TE gap above band 3 of a hexagonal photonic crystal of round holes, with plane group p3

Light in the plane of an infinite crystal obeys −∇·(∇H/ε) = (2πν)² H, for the field perpendicular to the plane, where ν is 1 over the vacuum wavelength. The cell is spanned by two unit vectors 120° apart. With centres in fractional coordinates, ε = 1 in discs of radius 0.18 centred at (0.3, 0.05), (3/4, 0.7) and (0.95, 1/4); and ε = 12 elsewhere. Bound max ν₃(k) and min ν₄(k) over the Brillouin zone.

Bounds, including that on |k|, are rounded outwards (lower ones down, upper ones up). So are the percentages that bound gap/midgap, which come from the printed bounds on ν.

Wave vectors are listed in the reciprocal basis, so exp(2πi G·r) is periodic for integers G = (h, j), and |G|² = (4/3)[h² + hj + j²]. The discs fill f = 3×π×0.18²/(√3/2) ≈ 0.3526 of the cell. So 1/ε has mean 0.4066 and Fourier coefficients (11/12) × f F S, where F = 2J₁(x)/x at x = 2π|G| × radius, and S is the mean of exp(−2πi G·r) over the centres. These are the first few, with each entry calculated from unrounded values:

G | G² | x | F | S | coefficient
(1, 0) | 4/3 | 1.31 | 0.801 | 0.214 + 0.119i | 0.0554 + 0.0309i
(1, 1) | 4 | 2.26 | 0.483 | −0.410 − 0.690i | −0.0640 − 0.1077i
(2, 0) | 16/3 | 2.61 | 0.358 | −0.333 + 0.392i | −0.0386 + 0.0453i
(1, 2) | 28/3 | 3.46 | 0.090 | −0.391 − 0.569i | −0.0114 − 0.0166i
(2, 1) | 28/3 | 3.46 | 0.090 | 0.103 − 0.317i | 0.0030 − 0.0093i
(3, 0) | 12 | 3.92 | −0.017 | 0.466 + 0.132i | −0.0026 − 0.0007i
(2, 2) | 16 | 4.52 | −0.105 | −0.103 + 0.317i | 0.0035 − 0.0108i

Write [g] for a function's matrix in the kept plane waves. Ritz's method, with [1/ε], gives upper bounds. By Cauchy–Schwarz, multiplication by a positive g is at least the operator that is [1/g]⁻¹ on those waves and 0 on the rest. Apply that to g = 1/ε − 1/c, with a constant c > 12. The omitted waves then decouple and see ε = c. So replacing [1/ε] by 1/c + [1/g]⁻¹ gives lower bounds, so long as each omitted wave has |k + G|² ≥ cν².

Symmetry and time reversal leave 1/6 of the zone, a triangle with corners Γ = (0, 0), K′ = (2/3, −1/3) and K = (1/3, 1/3). There |k| ≤ 0.667, so c = (least omitted |G| − 0.667)²/0.5², rounded down, serves up to ν = 0.5. The usual inverse rule, [ε]⁻¹, is the limit c → ∞, which has no such guarantee. Where a coarse search puts the edges:

waves | next G² | c | ν₃ at Γ | ν₄ at Γ | ν₄ by the inverse rule | time
19 | 28/3 | 22.8 | [0.357, 0.532] | [0.389, 0.574] | 0.413 | 6 ms
61 | 76/3 | 76.2 | [0.375, 0.433] | [0.420, 0.467] | 0.423 | 13 ms
199 | 76 | 259 | [0.377, 0.395] | [0.424, 0.448] | 0.425 | 0.1 s
595 | 676/3 | 823 | [0.378, 0.389] | [0.425, 0.439] | 0.426 | 1.9 s

With 595 waves, the symmetry points and corners have:

k | vacuum ν² | ν₃ | ν₄
Γ | 0, 4/3 (×6) | [0.378, 0.389] | [0.425, 0.439]
M = (1/2, 0) | 1/3 (×2), 1 (×2) | [0.337, 0.347] | [0.436, 0.453]
K′ | 4/9 (×3), 16/9 (×3) | [0.270, 0.281] | [0.471, 0.485]

The quadratic form is convex in k. So on a triangle, the top Ritz value in the centre's three lowest states is greatest at a corner, and bounds ν₃ from above. Five triangles give ν₃ ≤ 0.432:

corners | its ν there
Γ, (1/3, −1/6), (1/6, 1/6) | 0.430, 0.390, 0.390
(1/6, 1/6), (1/3, −1/6), (1/3, 1/12) | 0.369, 0.400, 0.354
(1/6, 1/6), (1/3, 1/12), K | 0.352, 0.356, 0.300
(1/3, −1/6), (1/2, 0), K | 0.432, 0.357, 0.369
(1/3, −1/6), K′, (1/2, 0) | 0.360, 0.303, 0.384

For ν₄, take the lower-bound form, replace it by its tangent in k at the centre, and add a large penalty, of rank three, on its own three lowest states there. The least eigenvalue is then at most ν₄², and concave in k, so it's least at a corner. Five triangles give ν₄ ≥ 0.387:

corners | its ν there
Γ, (1/3, −1/6), (1/6, 1/6) | 0.406, 0.420, 0.421
(1/6, 1/6), (1/3, −1/6), (1/3, 1/12) | 0.430, 0.411, 0.436
(1/6, 1/6), (1/3, 1/12), K | 0.436, 0.434, 0.455
(1/3, −1/6), (1/2, 0), K | 0.387, 0.430, 0.426
(1/3, −1/6), K′, (1/2, 0) | 0.430, 0.455, 0.410

Now bisect the worst cell repeatedly, each half keeping its parent's bound if that is better.

triangles | max ν₃ ≤ | min ν₄ ≥ | gap/midgap ≥ | time
1 + 1 | 0.492 | 0.351 | not proved | 1.8 s
5 + 5 | 0.432 | 0.387 | not proved | 9.7 s
20 + 20 | 0.389 | 0.422 | 8.1% | 39 s
20 + 80 | 0.389 | 0.425 | 8.8% | 140 s

So 0.389 < ν < 0.425 has no TE mode. Conversely ν₃ ≥ 0.378 at Γ and ν₄ ≤ 0.439 there too, which encloses both edges and limits the ratio to 15.0%. Before rounding, the cutoff's uncertainty in those two levels makes up nearly all of the enclosures' combined width. Those two Ritz states hold 93% and 89% of their electric energy where ε = 12.

TM modes fill this gap: band 4 runs from below 0.36 at Γ to above 0.433 at K′ and band 5 runs from below 0.389 at Γ to above 0.471 at M = (1/2, 0).

With 301 waves and other sizes:

radius | max ν₃ | min ν₄
0.15 | [0.355, 0.363] | [0.388, 0.403]
0.17 | [0.368, 0.382] | [0.411, 0.428]
0.19 | [0.389, 0.407] | [0.439, 0.461]
0.21 | [0.422, 0.465] | [0.474, 0.501]

Raising ε anywhere lowers every frequency, so 0.407 < ν < 0.411 stays free of TE modes even if each radius errs independently by up to 0.01.